He⁺ in a hard sphere with a square-planar field

In atomic units and without spin, H = ½p² − 2/r + 0.8(x⁴ − 6x²y² + y⁴) in the continuum ball r < 2, with ψ = 0 at its wall. Enclose E, the lowest level with L_z ≡ 2 mod 4, odd parity in y and odd parity in z. Levels are counted within that sector.

Bounds are rounded outwards (lower ones and floors down, upper ones up). Gaps come from the printed numbers.

Split off U = 0.8(x⁴ − 6x²y² + y⁴), which is at least −12.8 in the ball. The rest separates, and local energies bound its first levels:
level | orbital (m) | at least | with U = −12.8
1 | 4f (2) | 4.572 | −8.228
2 | 6h (2) | 9.547 | −3.253
3 | 5f (2) | 11.689 | −1.111
4 | 8k (2) | 15.665 | 2.865
5 | 8k (6) | 15.665 | 2.865
6 | 7h (2) | 19.352 | 6.552
7 | 6f (2) | 21.332 | 8.532
8 | 10m (2) | 22.932 | 10.132

Try f = r³(2 − r)Y(3, 2), where Y(ℓ, m) are normalized spherical harmonics with Condon–Shortley signs, taken real and going as sin mφ.
  (x⁴ − 6x²y² + y⁴)Y(3, 2) = r⁴[−(8/33)Y(3, 2) + (16√11/429)Y(5, 2) + (4√858/429)Y(7, 6) − (0.022839)Y(7, 2)], and ⟨r⁴⟩ = 528/91.
With ⟨½p²⟩ = 55/8 and ⟨1/r⟩ = 11/16, E ≤ 6.875 − 1.375 − 512/455 ≤ 4.375, and the variance is 23.14. Temple's bound E ≥ ⟨H⟩ − variance/(ρ − ⟨H⟩) needs a floor ρ under level 2 but above ⟨H⟩, and −3.253 is too low.

To raise it, replace U by sU − 12.8(1 − s), so that every level rises with s. A floor ρ for one level then stays valid at larger s. There, each negative root of (H − ρ)v = μ(H − ρ)²v in a basis gives a floor ρ + 1/μ for one of the levels below (Lehmann). With 100 polynomials, and each s chosen beforehand from their Ritz values:
s | floor used | new floors, from level 1 | seconds, given the matrices
0.1 | 10.132 for level 8 | −7.028, −2.061, 0.098, 4.029, 4.163, 7.764, 9.746 | 0.004
0.25 | 9.746 for level 7 | −5.235, −0.285, 1.907, 5.768, 6.108, 9.579 | 0.004
0.5 | 9.579 for level 6 | −2.268, 2.645, 4.911, 8.647, 9.343 | 0.004
0.55 | 9.343 for level 5 | −1.678, 3.226, 5.510, 9.218 | 0.004
0.85 | 9.218 for level 4 | 1.835, 6.681, 9.104 | 0.003
1 | 9.104 for level 3 | 3.571, 8.388 | 0.004
With ρ = 8.388 as the floor for level 2, the single function f gives about 4.3747 − 23.14/4.013, so E ≥ −1.4. Three orthogonal functions, each normalized, do better:
function | row of H | row of H² | coefficient
r³(2 − r)Y(3, 2) | 4.375, 2.537, 1.443 | 42.283, 107.153, 39.323 | 50
r³(2 − r)(r − 3/2)Y(3, 2) | 2.537, 14.163, 1.201 | 107.153, 447.400, 61.480 | −12
r⁷(2 − r)Y(7, 6) | 1.443, 1.201, 20.188 | 39.323, 61.480, 742.203 | −1
That mixture has ⟨H⟩ ≈ 9837.284/2645 ≈ 3.719, ⟨H²⟩ ≈ 39834.923/2645 ≈ 15.060 and variance 1.23, so 3.45 ≤ E ≤ 3.72.

Lehmann's lower bound is Temple's for the best mixture. Here it and Ritz's upper bound use polynomials in r, x, y and z that vanish at the wall, and Δ ≈ 4.82 is the distance to level 2.
degree | functions | Lehmann from 8.388 | Ritz | gap/Δ | seconds, given the matrices
4 | 1 | −1.4 | 4.4 | 1.2 | 0.003
5 | 2 | 3.41 | 3.76 | 0.073 | 0.003
6 | 4 | 3.43 | 3.72 | 0.060 | 0.003
7 | 6 | 3.47 | 3.71 | 0.050 | 0.003
8 | 10 | 3.512 | 3.610 | 0.020 | 0.003
10 | 20 | 3.5670 | 3.5741 | 0.0015 | 0.004
12 | 35 | 3.5710 | 3.5726 | 3.3e-4 | 0.004
14 | 56 | 3.571841 | 3.571923 | 1.7e-5 | 0.005
17 | 100 | 3.5719021 | 3.5719102 | 1.7e-6 | 0.008
The first floor, −3.253, is below E itself.

The best function has ⟨x⁴ − 6x²y² + y⁴⟩ ≈ −1.59 (f has −1.41), and its largest weights are 0.9739 on Y(3, 2), 0.0145 on Y(5, 2), 0.0110 on Y(7, 6), 4.4e-4 on Y(7, 2) and 6.7e-5 on Y(11, 10) (uncertified).

Scaling the applied field:
factor | steps in s | level 2's floor before | after | lower | upper
0.1 | 1 | 8.267 | 9.459 | 4.49225 | 4.49226
0.3 | 1 | 5.707 | 9.264 | 4.32081 | 4.32082
0.7 | 3 | 0.587 | 8.800 | 3.92499 | 3.92500
1 | 6 | −3.253 | 8.388 | 3.57190 | 3.57192
1.3 | 7 | −7.093 | 7.925 | 3.15901 | 3.15906